Second-order bounds on the number of promoted electrons in trans-FNNF

FNNF is a chain F–N–N–F with dihedral angle τ (0° is cis), with its middle bond along z, lying in the yz plane when planar. It has F–N = 1.37 Å, N–N = 1.22 Å, ∠FNN = 106° and τ = 180°. Ĥ is the Coulomb Hamiltonian of 24 electrons (8 more are frozen) in 14 orbitals: 3ag² 3bu² 4ag² 4bu² 5ag² 5bu² 1au² 1bg² 6ag² 6bu² 2au² 7ag² of Hartree–Fock (RHF) in cc-pVDZ, and the lowest 2 of the 4 virtual combinations closest to the STO-3G space. Its rounded integrals define a finite-basis problem, not the continuum one. Energies are in Eh, with totals counted from E(RHF) = −307.599 Eh. The Fock levels are 3ag −1.725 (68% on F), 3bu −1.685 (85% on F), 4ag −1.392 (71% on N), 4bu −0.955 (53% on N), 5ag −0.816 (59% on F), 5bu −0.803 (55% on F), 1au −0.781 (63% on F), 1bg −0.729 (96% on F), 6ag −0.690 (91% on F), 6bu −0.645 (63% on F), 2au −0.546 (64% on N), 7ag −0.544 (78% on N), 2bg 0.124 (96% on N) and 7bu 0.250 (52% on N). Percentages are uncertified weights of orbitals on sets of like atoms and, below, of vectors in excitations i → a of the RHF determinant (only the largest are listed).

ψ is the lowest of 857 ¹Ag states (in C₂h), and A is the number of promoted electrons, the total occupation of the orbitals that RHF leaves empty. Operators are projected on these states. Enclose ⟨A⟩ in ψ with a width quadratic in the error of the trial states φ: Ritz vectors in the Hartree–Fock determinant's Krylov spaces. A sharp floor under the second level may be used. Bounds are rounded outwards. Widths are taken from the printed bounds; other table entries, intermediate steps and diagnostics use unrounded values.

As exceptions, shares of the width and ratios quoted in the text come from the printed numbers. The bound s on the sine of φ's angle to ψ is rounded up.

The one-electron matrix of A has the rounded eigenvalues 0 (×12), 1 (×2). Filling the unrounded ones from either end with 12 pairs gives A₋ = 0 ≤ A ≤ A₊ = 4. The second ¹Ag level (69% 6bu → 7bu), rounded down, is β = 0.383. A verified Cholesky factorization of Ĥ − β plus a rank-one term proves that only ψ lies below it (this step needs the whole matrix, and is not timed below). Let E and a be the means in φ, r = (Ĥ − E)φ, σ = ‖r‖ and f = (A − a)φ. By Temple and Eckart, the sine of φ's angle to ψ is at most s = σ/√(σ² + (β − E)²).

For x ⊥ φ, subtracting [Ĥ, |x⟩⟨φ| − |φ⟩⟨x|] from A leaves ⟨A⟩ unchanged since ψ is an eigenstate (the hypervirial theorem). In φ, the mean becomes a′ = a − 2⟨r, x⟩ and the spread ρ = ‖f − Kx‖, where K is Ĥ − E projected off φ. Splitting ψ along and across φ then puts ⟨A⟩ between a′ ∓ 2sρ + s²(A∓ − a′ ∓ 2σ‖x‖), and solving Kx ≈ f removes the term linear in s.

Krylov 8 has E = −0.0759 and σ = 0.005927, so s = 0.005927/√(0.005927² + 0.4589²) ≈ 0.0130. It has a = 0.141097, ‖f‖ = 0.5178 and ⟨r, f⟩ = −3.02×10⁻⁵. On f, K has mean 1.0830 and root mean square 1.2067, so the best multiple is x = (1.0830/1.2067²) f = 0.744 f, with ρ = 0.5178×√(1 − (1.0830/1.2067)²) ≈ 0.228. With x minimizing ρ among m vectors f, Kf, …:
m | ms | ρ | ‖x‖ | a′ | 2sρ | lower | upper
0 | – | 0.518 | 0 | 0.141097 | 0.0134 | 0.127 | 0.156
1 | 6 | 0.228 | 0.385 | 0.141142 | 0.00590 | 0.135 | 0.148
2 | 19 | 0.113 | 0.517 | 0.141152 | 0.00291 | 0.1382 | 0.1448
4 | 34 | 0.0330 | 0.583 | 0.141170 | 0.000853 | 0.1402 | 0.1427
8 | 52 | 0.00374 | 0.594 | 0.141271 | 9.67×10⁻⁵ | 0.14114 | 0.14202
16 | 73 | 5.56×10⁻⁵ | 0.595 | 0.141293 | 1.44×10⁻⁶ | 0.14126 | 0.14194

At m = 16 the bounds are 0.141293 − 1.44×10⁻⁶ − 0.000167×(0.141 + 0.0071) and 0.141293 + 1.44×10⁻⁶ + 0.000167×(3.859 + 0.0071). The two terms in ρ are then 0.42% of the width, against 92% at m = 0. The last x is 62% 2au² → 2bg², 15% 1au 2au → 2bg² and 6.3% RHF, and its largest contributions to a′ − a are −0.00070 (1au 2au → 2bg²), 0.00048 (2au² → 2bg²) and 0.00015 (1bg → 2bg).

Diagonalization gives 0.141327, from which these errors are counted. Each row uses the first m within 15% of its best width, and the last column divides its width by 0.141, the distance from RHF's 0 to the uncertified true 0.141 (A₋ or A₊ marks a bound no better than that):
φ | dimension | σ | s | error of a | of the last a′ | width at m = 0 | m used | lower | upper | relative width
RHF | 1 | 0.314 | 0.634 | −0.14 | −0.14 | 1.7 | 0 | A₋ | 1.7 | 12
Krylov 2 | 2 | 0.170 | 0.361 | −0.077 | −0.035 | 0.90 | 4 | 0.05 | 0.65 | 4.3
Krylov 4 | 4 | 0.0617 | 0.134 | −0.012 | −0.0028 | 0.34 | 8 | 0.133 | 0.210 | 0.55
Krylov 6 | 6 | 0.0177 | 0.0387 | −0.0016 | −0.00030 | 0.087 | 8 | 0.1404 | 0.1471 | 0.048
Krylov 8 | 8 | 0.00593 | 0.0130 | −0.00023 | −3.4×10⁻⁵ | 0.029 | 16 | 0.14126 | 0.14194 | 0.0048
Krylov 12 | 12 | 0.000892 | 0.00195 | 1.7×10⁻⁵ | −8.4×10⁻⁷ | 0.0041 | 16 | 0.141325 | 0.141342 | 0.00012

For RHF the commutator gains less than 15%. From Krylov 2 to Krylov 12, s falls 190-fold, the plain width 220-fold and the corrected one 35000-fold. Every other configuration has A ≥ 1, so the RHF determinant has a weight of at least 0.858658 in ψ. The largest changes of occupation from RHF are 1au −0.019, 6ag −0.008, 2au −0.081, 2bg +0.110 and 7bu +0.032 (uncertified).

Changing N–N from 1.22 Å, with new orbitals, Krylov 12 gives:
N–N | RHF | range | s | m | ρ | a′ | lower | upper
1.10 Å | 0 | [0, 4] | 0.0017 | 16 | 5.5×10⁻⁵ | 0.110748 | 0.110747 | 0.110760
1.30 Å | 0 | [0, 4] | 0.0022 | 16 | 7.0×10⁻⁵ | 0.171947 | 0.171945 | 0.171964
1.50 Å | 0 | [0, 4] | 0.0044 | 16 | 0.00012 | 0.278732 | 0.278726 | 0.278804

So ⟨A⟩ rises at each step from 1.10 Å to 1.50 Å.